Sharing the kinetic energy among the terms of the potential −4/r^(3/2) + 4√r + 2r^(3/2) + r³ in two dimensions

In the continuum in two dimensions, H = −∇² + V(r) (ħ = 1, mass ½), with V(r) = −4/r^(3/2) + 4√r + 2r^(3/2) + r³. Bound the lowest level E for |m| = 1, |m| = 2 and |m| = 4 by splitting H into four one-term problems. Errors, in brackets, are relative to the kinetic energy.

Bounds are rounded outwards (lower ones down, upper ones up), and the scaled levels ε are rounded down. Errors come from the printed numbers.

Give each term a share x of T = −∇². The lowest level of a sum is at least the sum of the lowest levels, which by scaling are 256ε/x³ for −4/r^(3/2), 4^(4/5) x^(1/5) ε for 4√r, 2^(4/7) x^(3/7) ε for 2r^(3/2) and x^(3/5) ε for r³. Each ε is the level for coefficients of unit size. It depends on λ, where the centrifugal term is (λ² − ¼)/r². Validated node counts bound ε from below. The best shares make ⟨T⟩ equal in the pieces' own ground states. Next, λ²/r² can have its own shares y, so that a piece's kinetic part is proportional to x(−d²/dr² − 1/(4r²)) + yλ²/r², and its own λ is λ√(y/x). The best y make the pieces agree on ⟨1/r²⟩ too. Moments are uncertified, as is a piece's slack, which is its energy in the true state minus its lowest level. Errors are measured from the middle of the true level's interval.

For |m| = 1, λ = 1, and the true level has −0.5988 < E < −0.5987, ⟨T⟩ ≈ 18.9 and ⟨1/r²⟩ ≈ 13.7. With ε = −0.0178006, 2.08626, 3.49335 and 4.78991, equal shares give −291.6 + 4.8 + 2.9 + 2.1, or E ≥ −282 (1490%), and ⟨T⟩ ≈ 3500, 3.83, 4.91 and 5.00. Shares 0.92982, 0.0354, 0.025 and 0.00978 give −5.669 + 3.242 + 1.068 + 0.298, or E ≥ −1.07 (2.5%), with ⟨T⟩ ≈ 18.3, 18.3, 18.3 and 18.3, and ⟨1/r²⟩ ≈ 13.7, 10.1, 9.42 and 8.74. With both kinds of share:
term | x | y | own λ | ε | level | ⟨1/r²⟩ | share of slack
−4/r^(3/2) | 0.804 | 0.96674 | 1.0965 | −0.0117186 | −5.772 | 13.7 | 28%
4√r | 0.084 | 0.0175 | 0.45644 | 1.80884 | 3.341 | 13.7 | 15%
2r^(3/2) | 0.073 | 0.0112 | 0.39169 | 2.53343 | 1.226 | 13.7 | 28%
r³ | 0.039 | 0.00456 | 0.34194 | 3.0422 | 0.434 | 13.7 | 29%
This sums to E ≥ −0.78 (0.96%), so y removes 62% of the error. The radial function r exp(−½r/b) has ⟨H⟩ ≈ 0.25/b² − 0.886227/b^(3/2) + 7.75449√b + 17.4476b^(3/2) + 120b³. At b = 0.119 that is 17.654 − 21.589 + 2.675 + 0.716 + 0.202, so E ≤ −0.34 (1.4%). The radial function r exp(−½(r/b)^0.82) has ⟨H⟩ ≈ 0.0898401/b² − 0.4184829/b^(3/2) + 10.2619√b + 41.8839b^(3/2) + 757.035b³. At b = 0.0687 that is 19.0352 − 23.2403 + 2.6897 + 0.7542 + 0.2455, so E ≤ −0.515 (0.44%).

For |m| = 2, λ = 2, and the true level has 10.5330 < E < 10.5331, ⟨T⟩ ≈ 8.44 and ⟨1/r²⟩ ≈ 1.56. With ε = −0.000628446, 2.48857, 4.98674 and 7.64711, equal shares give −10.296 + 5.717 + 4.091 + 3.329, or E ≥ 2.84 (91%), and ⟨T⟩ ≈ 124, 4.57, 7.01 and 7.99. Shares 0.488, 0.116, 0.18 and 0.216 give −1.384 + 4.903 + 3.554 + 3.049, or E ≥ 10.12 (4.9%), with ⟨T⟩ ≈ 8.51, 8.45, 8.46 and 8.47, and ⟨1/r²⟩ ≈ 1.82, 1.51, 1.44 and 1.37. With both kinds of share:
term | x | y | own λ | ε | level | ⟨1/r²⟩
−4/r^(3/2) | 0.15 | 0.576 | 3.9192 | −0.0000174014 | −1.3199 | 1.58
4√r | 0.14 | 0.107 | 1.7485 | 2.3967 | 4.9033 | 1.57
2r^(3/2) | 0.28 | 0.149 | 1.4590 | 4.18953 | 3.6079 | 1.58
r³ | 0.43 | 0.168 | 1.2501 | 5.48404 | 3.3051 | 1.57
This sums to E ≥ 10.496 (0.44%), so y removes 91% of the error. The radial function r² exp(−½(r/b)^1.5) has ⟨H⟩ ≈ 1.37919/b² − 1.33333/b^(3/2) + 6.17369√b + 8b^(3/2) + 20b³. At b = 0.405 that is 8.4084 − 5.1732 + 3.9289 + 2.0619 + 1.3286, so E ≤ 10.555 (0.26%).

For |m| = 4, λ = 4, and the true level has 20.62218 < E < 20.62219, ⟨T⟩ ≈ 11.2 and ⟨1/r²⟩ ≈ 0.568. With ε = −0.0000155487, 3.08742, 7.78024 and 13.8888, equal shares give −0.25 + 7.09 + 6.38 + 6.05, or E ≥ 19.2 (13%), and ⟨T⟩ ≈ 3.06, 5.67, 10.9 and 14.5. Shares 0.181, 0.106, 0.239 and 0.474 give −0.671 + 5.975 + 6.261 + 8.874, or E ≥ 20.43 (1.7%), with ⟨T⟩ ≈ 11.1, 11.3, 11.2 and 11.2, and ⟨1/r²⟩ ≈ 0.640, 0.587, 0.568 and 0.550. With both kinds of share:
term | x | y | own λ | ε | level | ⟨1/r²⟩
−4/r^(3/2) | 0.03 | 0.204 | 10.431 | −0.0000000670884 | −0.63610 | 0.566
4√r | 0.084 | 0.112 | 4.6188 | 3.24096 | 5.98656 | 0.570
2r^(3/2) | 0.25 | 0.239 | 3.9110 | 7.65993 | 6.28371 | 0.568
r³ | 0.636 | 0.445 | 3.3459 | 11.7823 | 8.98058 | 0.569
This sums to E ≥ 20.6147 (0.067%), so y removes 96% of the error. The radial function r⁴ exp(−½(r/b)^1.9) has ⟨H⟩ ≈ 4.332462/b² − 1.248132/b^(3/2) + 6.07787√b + 7.3065b^(3/2) + 14.93277b³. At b = 0.622 that is 11.19835 − 2.54434 + 4.79343 + 3.58422 + 3.59345, so E ≤ 20.6252 (0.027%).